Rotating before bounding: six Pauli strings on two qubits

Each site has a spin ½ with Pauli matrices X, Y, Z, and a string is a product of these. Enclose the lowest eigenvalue E₀ of
  (a) H = 2Z₁ + 2X₂ + 2Z₂ − X₁X₂ + 2X₁Z₂ − Y₁Z₂
  (b) H = −Z₁ + X₂ − 2Z₂ + X₁X₂ − X₁Z₂ + Y₁Z₂
  (c) H = Z₁ − X₂ − Z₂ − X₁X₂ + X₁Z₂ + Y₁Z₂

Bounds, including intermediate ones, are rounded outwards (lower ones down, upper ones up). Percentages come from the rounded numbers as printed.

(a) A sum Σ aP of mutually anticommuting strings squares to Σ a², so it is at least −√(Σ a²). Splitting the terms into such groups,
  2Z₁ − X₁X₂ + 2X₁Z₂ ≥ −√(4 + 1 + 4) = −3
  2X₂ + 2Z₂ ≥ −√(4 + 4) = −2√2
  −Y₁Z₂ ≥ −1
and E₀ ≥ −4 − 2√2 ≥ −6.8285.

A unitary U = exp(iθG/2) keeps the spectrum but changes this bound, so G and θ can be chosen to improve it. A string P that anticommutes with G becomes U†PU = cP + i·sPG, where c = cos θ and s = sin θ. G = X₁Y₂ with c = 0.6, s = −0.8 sends
  2Z₁ → 1.2Z₁ + 1.6Y₁Y₂, 2X₂ → 1.2X₂ + 1.6X₁Z₂, 2Z₂ → 1.2Z₂ − 1.6X₁X₂, −X₁X₂ → −0.6X₁X₂ − 0.8Z₂, 2X₁Z₂ → 1.2X₁Z₂ − 1.6X₂
and gives H′ = 1.2Z₁ + 1.6Y₁Y₂ − 0.4X₂ + 2.8X₁Z₂ + 0.4Z₂ − 2.2X₁X₂ − Y₁Z₂.
G = Y₂ with c = 0.6, s = −0.8 sends
  −0.4X₂ → −0.24X₂ − 0.32Z₂, 2.8X₁Z₂ → 1.68X₁Z₂ − 2.24X₁X₂, 0.4Z₂ → 0.24Z₂ − 0.32X₂, −2.2X₁X₂ → −1.32X₁X₂ − 1.76X₁Z₂, −Y₁Z₂ → −0.6Y₁Z₂ + 0.8Y₁X₂
and gives H″ = 1.2Z₁ + 1.6Y₁Y₂ − 0.56X₂ − 0.08Z₂ − 0.08X₁Z₂ − 3.56X₁X₂ − 0.6Y₁Z₂ + 0.8Y₁X₂.

Grouping again,
  1.2Z₁ − 3.56X₁X₂ + 0.8Y₁X₂ ≥ −3.842
  −0.56X₂ − 0.6Y₁Z₂ + 1.6Y₁Y₂ ≥ −1.799
  −0.08Z₂ ≥ −0.08
  −0.08X₁Z₂ ≥ −0.08
so E₀ ≥ −5.801.

For an upper bound, use the original H and take the state (unnormalized, with Z = 1 on ↑):
  |↑↑⟩ + (1 + i)|↑↓⟩ − 2|↓↑⟩ + 5|↓↓⟩ on sites 1 and 2, with ⟨Z₁⟩ = −13/16, ⟨X₂⟩ = −9/16, ⟨Z₂⟩ = −11/16, ⟨X₁X₂⟩ = 3/16, ⟨X₁Z₂⟩ = −7/16, ⟨Y₁Z₂⟩ = 5/16
This gives ⟨H⟩ = 2·(−13/16) + 2·(−9/16) + 2·(−11/16) − 3/16 + 2·(−7/16) − 5/16 = −11/2 = −5.5.

Hence −5.801 ≤ E₀ ≤ −5.5, a gap of 5.5% of the trial energy's depth below the spectrum's mean (at 0). Numerically (uncertified) E₀ ≈ −5.5503, so the lower bound has 83% of the slack.

(b) Grouping the terms,
  X₂ − X₁Z₂ + Y₁Z₂ ≥ −√(1 + 1 + 1) = −√3
  X₁X₂ − 2Z₂ ≥ −√(1 + 4) = −√5
  −Z₁ ≥ −1
and E₀ ≥ −1 − √3 − √5 ≥ −4.9682.

G = Y₂ with c = 0.6, s = −0.8 sends
  X₂ → 0.6X₂ + 0.8Z₂, −2Z₂ → −1.2Z₂ + 1.6X₂, X₁X₂ → 0.6X₁X₂ + 0.8X₁Z₂, −X₁Z₂ → −0.6X₁Z₂ + 0.8X₁X₂, Y₁Z₂ → 0.6Y₁Z₂ − 0.8Y₁X₂
and gives H′ = −Z₁ + 2.2X₂ − 0.4Z₂ + 1.4X₁X₂ + 0.2X₁Z₂ + 0.6Y₁Z₂ − 0.8Y₁X₂.
G = Y₁Y₂ with c = 0.96, s = 0.28 sends
  −Z₁ → −0.96Z₁ − 0.28X₁Y₂, 2.2X₂ → 2.112X₂ − 0.616Y₁Z₂, −0.4Z₂ → −0.384Z₂ − 0.112Y₁X₂, 0.6Y₁Z₂ → 0.576Y₁Z₂ + 0.168X₂, −0.8Y₁X₂ → −0.768Y₁X₂ + 0.224Z₂
and gives H″ = −0.96Z₁ − 0.28X₁Y₂ + 2.28X₂ − 0.04Y₁Z₂ − 0.16Z₂ − 0.88Y₁X₂ + 1.4X₁X₂ + 0.2X₁Z₂.
G = X₂ with c = 0.6, s = −0.8 sends
  −0.28X₁Y₂ → −0.168X₁Y₂ + 0.224X₁Z₂, −0.04Y₁Z₂ → −0.024Y₁Z₂ − 0.032Y₁Y₂, −0.16Z₂ → −0.096Z₂ − 0.128Y₂, 0.2X₁Z₂ → 0.12X₁Z₂ + 0.16X₁Y₂
and gives H‴ = −0.96Z₁ − 0.008X₁Y₂ + 0.344X₁Z₂ + 2.28X₂ − 0.024Y₁Z₂ − 0.032Y₁Y₂ − 0.096Z₂ − 0.128Y₂ − 0.88Y₁X₂ + 1.4X₁X₂.

Grouping again,
  −0.96Z₁ + 1.4X₁X₂ − 0.88Y₁X₂ ≥ −1.913
  2.28X₂ + 0.344X₁Z₂ − 0.024Y₁Z₂ − 0.128Y₂ ≥ −2.31
  −0.096Z₂ − 0.008X₁Y₂ − 0.032Y₁Y₂ ≥ −0.102
so E₀ ≥ −4.325.

For an upper bound, use the original H and take the state:
  7|↑↑⟩ + (−2 + i)|↑↓⟩ + (3 − 2i)|↓↑⟩ − |↓↓⟩ on sites 1 and 2, with ⟨Z₁⟩ = 10/17, ⟨X₂⟩ = −1/2, ⟨Z₂⟩ = 14/17, ⟨X₁X₂⟩ = ⟨Y₁Z₂⟩ = −15/34, ⟨X₁Z₂⟩ = 19/34
This gives ⟨H⟩ = −10/17 − 1/2 − 2·(14/17) − 15/34 − 19/34 − 15/34 = −71/17 ≤ −4.1764.

Hence −4.325 ≤ E₀ ≤ −4.1764, a gap of 3.6% of the trial energy's depth below the spectrum's mean (at 0). Numerically E₀ ≈ −4.2093, so the lower bound has 78% of the slack.

(c) Grouping the terms,
  −X₂ + X₁Z₂ + Y₁Z₂ ≥ −√(1 + 1 + 1) = −√3
  −X₁X₂ − Z₂ ≥ −√(1 + 1) = −√2
  Z₁ ≥ −1
and E₀ ≥ −1 − √2 − √3 ≥ −4.1463.

G = Y₂ with c = 0.6, s = −0.8 sends
  −X₂ → −0.6X₂ − 0.8Z₂, −Z₂ → −0.6Z₂ + 0.8X₂, −X₁X₂ → −0.6X₁X₂ − 0.8X₁Z₂, X₁Z₂ → 0.6X₁Z₂ − 0.8X₁X₂, Y₁Z₂ → 0.6Y₁Z₂ − 0.8Y₁X₂
and gives H′ = Z₁ + 0.2X₂ − 1.4Z₂ − 1.4X₁X₂ − 0.2X₁Z₂ + 0.6Y₁Z₂ − 0.8Y₁X₂.
G = Y₁X₂ with c = 0.6, s = 0.8 sends
  Z₁ → 0.6Z₁ + 0.8X₁X₂, −1.4Z₂ → −0.84Z₂ + 1.12Y₁Y₂, −1.4X₁X₂ → −0.84X₁X₂ + 1.12Z₁, 0.6Y₁Z₂ → 0.36Y₁Z₂ − 0.48Y₂
and gives H″ = 1.72Z₁ − 0.04X₁X₂ + 0.2X₂ − 0.84Z₂ + 1.12Y₁Y₂ − 0.2X₁Z₂ + 0.36Y₁Z₂ − 0.48Y₂ − 0.8Y₁X₂.

Grouping again,
  1.72Z₁ − 0.8Y₁X₂ + 0.36Y₁Z₂ + 1.12Y₁Y₂ ≥ −2.233
  0.2X₂ − 0.84Z₂ − 0.48Y₂ ≥ −0.988
  −0.04X₁X₂ − 0.2X₁Z₂ ≥ −0.204
so E₀ ≥ −3.425.

For an upper bound, use the original H and take the state:
  (1 − 3i)|↑↑⟩ − 2|↑↓⟩ − 7|↓↑⟩ + (−2 − 2i)|↓↓⟩ on sites 1 and 2, with ⟨Z₁⟩ = −43/71, ⟨X₂⟩ = 24/71, ⟨Z₂⟩ = 47/71, ⟨X₁X₂⟩ = 36/71, ⟨X₁Z₂⟩ = −22/71, ⟨Y₁Z₂⟩ = −50/71
This gives ⟨H⟩ = −43/71 − 24/71 − 47/71 − 36/71 − 22/71 − 50/71 = −222/71 ≤ −3.1267.

Hence −3.425 ≤ E₀ ≤ −3.1267, a gap of 9.5% of the trial energy's depth below the spectrum's mean (at 0). Numerically E₀ ≈ −3.1623, so the lower bound has 88% of the slack.